Band minimum with Rashba spin–orbit coupling, in a hexagonal lattice with plane group p6mm

A spin-½ particle in the infinite plane has H = p² + 0.5 p₁σy − 0.5 p₂σx + V, where p₁ and p₂ are the components of −i∇ along ∇x and across it (on the side of ∇y), and

V = 1.5 C₁ − 0.6 C₂
C₁ = cos 2x + cos 2y + cos(2x − 2y)
C₂ = cos(3x − 2y) + cos(3x − y) + cos(2x − 3y) + cos(2x + y) + cos(x − 3y) + cos(x + 2y)

The coordinates are the phases bᵢ·r of the cell's reciprocal basis, so ∇² = ∂x² + ∂x∂y + ∂y², with energies in units of ħ²b₁²/2m. Reciprocal vectors G = (h, j) have integer entries, and |G|² = h² + hj + j². Bound its least energy E₁ over all Bloch vectors.

Bounds are rounded outwards (lower ones down, upper ones up), and squared distances are rounded up. Percentages come from the printed numbers.

Term by term V ≥ −(1.5×3 + 0.6×6) = −8.1, and subdividing the cell proves V ≥ v = −3.93. First bound E₀, the least energy of p² + V, whose eigenfunction is positive and so fully symmetric.

function | t = p² | mean square
f₁ = 1 | 0 | 1
f₂ = cos x + cos y + cos(x − y) | 1 | 3/2
f₃ = cos(2x − y) + cos(x − 2y) + cos(x + y) | 3 | 3/2
f₄ = cos 2x + cos 2y + cos(2x − 2y) | 4 | 3/2
f₅ = cos(3x − 2y) + cos(3x − y) + cos(2x − 3y) + cos(2x + y) + cos(x − 3y) + cos(x + 2y) | 7 | 3
f₆ = cos 3x + cos 3y + cos(3x − 3y) | 9 | 3/2
f₇ = cos(4x − 2y) + cos(2x − 4y) + cos(2x + 2y) | 12 | 3/2
f₈ = cos(4x − 3y) + cos(4x − y) + cos(3x − 4y) + cos(3x + y) + cos(x − 4y) + cos(x + 3y) | 13 | 3
f₉ = cos 4x + cos 4y + cos(4x − 4y) | 16 | 3/2
f₁₀ = cos(5x − 3y) + cos(5x − 2y) + cos(3x − 5y) + cos(3x + 2y) + cos(2x − 5y) + cos(2x + 3y) | 19 | 3
f₁₁ = cos(5x − 4y) + cos(5x − y) + cos(4x − 5y) + cos(4x + y) + cos(x − 5y) + cos(x + 4y) | 21 | 3

C₁f₁ = f₄
C₂f₁ = f₅
Vf₁ = 1.5 f₄ − 0.6 f₅
C₁f₄ = (3/2) f₁ + f₄ + f₇ + (1/2) f₉
C₂f₄ = f₂ + f₃ + f₆ + (1/2) f₈ + (1/2) f₁₀ + (1/2) f₁₁
Vf₄ = 2.25 f₁ − 0.6 f₂ − 0.6 f₃ + 1.5 f₄ − 0.6 f₆ + 1.5 f₇ − 0.3 f₈ + 0.75 f₉ − 0.3 f₁₀ − 0.3 f₁₁

Orthogonal to f₁ and f₄, p² + V ≥ t + v ≥ 1 − 3.93 = −2.93. So E = −2.984 is a lower bound if the Schur complement of p² + V − E on f₁ and f₄ is nonnegative. Each other function lowers that by at most the product of its couplings over t + v − E, which leaves [[a, b], [b, c]], with
a = 2.984 − 1.08/6.054 ≥ 2.8056
c = 12.726 − 0.54/0.054 − 0.54/2.054 − 0.54/8.054 − 3.375/11.054 − 0.27/12.054 − 0.84375/15.054 − 0.27/18.054 − 0.27/20.054 ≥ 1.9838
b = 2.25
As a > 0 and ac ≥ b², E₀ ≥ −2.984. From above, f₁ + u f₄ has energy (4.5 u + 8.25 u²)/(1 + 1.5 u²), and u = −0.25 gives E₀ ≤ −0.557. More functions give −0.77204 ≤ E₀ ≤ −0.77203.

Without V the least energy is min [p² − 0.5 |p|] = −0.0625, so E₁ ≥ −3.9925. Multiplying the minimizing spinor plane wave by that eigenfunction gives E₁ ≤ E₀ − 0.0625 ≤ −0.8345. Completing squares, H = (p₁ + 0.25σy)² + (p₂ − 0.25σx)² − 0.125 + V. A gauge field, even a matrix one, can't bring the kinetic energy below that of the spinor's modulus, so this diamagnetic inequality gives E₁ ≥ E₀ − 0.125 ≥ −0.8971. Or give a share s of p² to the spin terms and the rest to V, and add the two parts' least energies. These rows include the best of s = 0.1, 0.2, …, 0.9:

s | spin part ≥ | lattice part ≥ | E₁ ≥
0.1 | −0.6250 | −0.8365 | −1.4615
0.3 | −0.2084 | −1.0041 | −1.2125
0.5 | −0.1250 | −1.2571 | −1.3821

V's symmetries, with the spin turned to match, and time reversal leave 1/12 of the zone, a triangle with corners Γ = (0, 0), M = (1/2, 0) and K = (1/3, 1/3). Keep 374 spinor waves, and use H ≥ p² − 0.5 |p| − 3.93 on the rest, with |p| ≥ |G| − max |k|, in a Schur complement at energy 0.4, to get a lower matrix. Cut the domain into cells, and let μ be the lower matrix's least eigenvalue at k, which is at most the lowest band there. For any point c, μ − |k − c|² is concave in k, so its least value at the corners bounds the whole cell. With rounded entries, eight triangles give E₁ ≥ −0.8545:

corners | μ there | c | squared distance to c | least difference
Γ, (1/4, 0), (1/12, 1/12) | −0.8014, −0.8491, −0.8403 | (0.2, 0.02) | 0.0444, 0.0019, 0.0103 | −0.8510
(1/12, 1/12), (1/6, 1/24), (1/6, 1/6) | −0.8403, −0.8462, −0.8482 | (0.17, 0.11) | 0.0106, 0.0050, 0.0031 | −0.8513
(1/6, 1/24), (5/24, 1/12), (1/6, 1/6) | −0.8462, −0.8491, −0.8482 | (0.17, 0.11) | 0.0050, 0.0012, 0.0031 | −0.8513
(1/6, 1/24), (1/4, 0), (5/24, 1/12) | −0.8462, −0.8491, −0.8491 | (0.23, 0.04) | 0.0040, 0.0012, 0.0015 | −0.8506
(1/6, 1/6), M, K | −0.8482, −0.8028, −0.7950 | (0.24, 0.15) | 0.0045, 0.0511, 0.0595 | −0.8545
(1/4, 0), (7/24, 1/24), (1/6, 1/6) | −0.8491, −0.8461, −0.8482 | (0.21, 0.08) | 0.0048, 0.0051, 0.0057 | −0.8539
(1/4, 0), M, (1/3, 1/12) | −0.8491, −0.8028, −0.8365 | (0.28, 0) | 0.0009, 0.0484, 0.0143 | −0.8512
(7/24, 1/24), (1/3, 1/12), (1/6, 1/6) | −0.8461, −0.8365, −0.8482 | (0.22, 0.11) | 0.0050, 0.0106, 0.0031 | −0.8513

Ritz's value at (7/48, 7/48), found by the bisection below, gives E₁ ≤ −0.849093. The slack is the distance to the best upper bound, as a share of E₀ − E₁ ≈ 0.0771. Now bisect the worst cell repeatedly, each half keeping its parent's bound if that is better. Here the corner values and distances aren't rounded.

method | E₁ ≥ | slack | time
diamagnetic | −0.8971 | 62% | –
sharing, s = 0.3 | −1.2125 | 471% | –
one triangle | −0.8817 | 42% | 0.2 s
eight triangles | −0.8538 | 6.1% | 2.1 s
30 triangles | −0.84963 | 0.70% | 7.9 s
120 triangles | −0.849106 | 0.017% | 32 s

So −0.849106 ≤ E₁ ≤ −0.849093. At Γ the band is at least −0.8014, so the minimum isn't there. The spin terms gain between 1.23 and 1.24 times what they do without V. At other couplings:

spin–orbit terms times | E₀ − E₁ | without V | a near-best k
0.5 | [0.0191, 0.0192] | 0.0156 | (0.13, 0)
1 | [0.0770, 0.0771] | 0.0625 | (0.15, 0.15)
1.5 | [0.1765, 0.1766] | 0.1406 | (0.23, 0.23)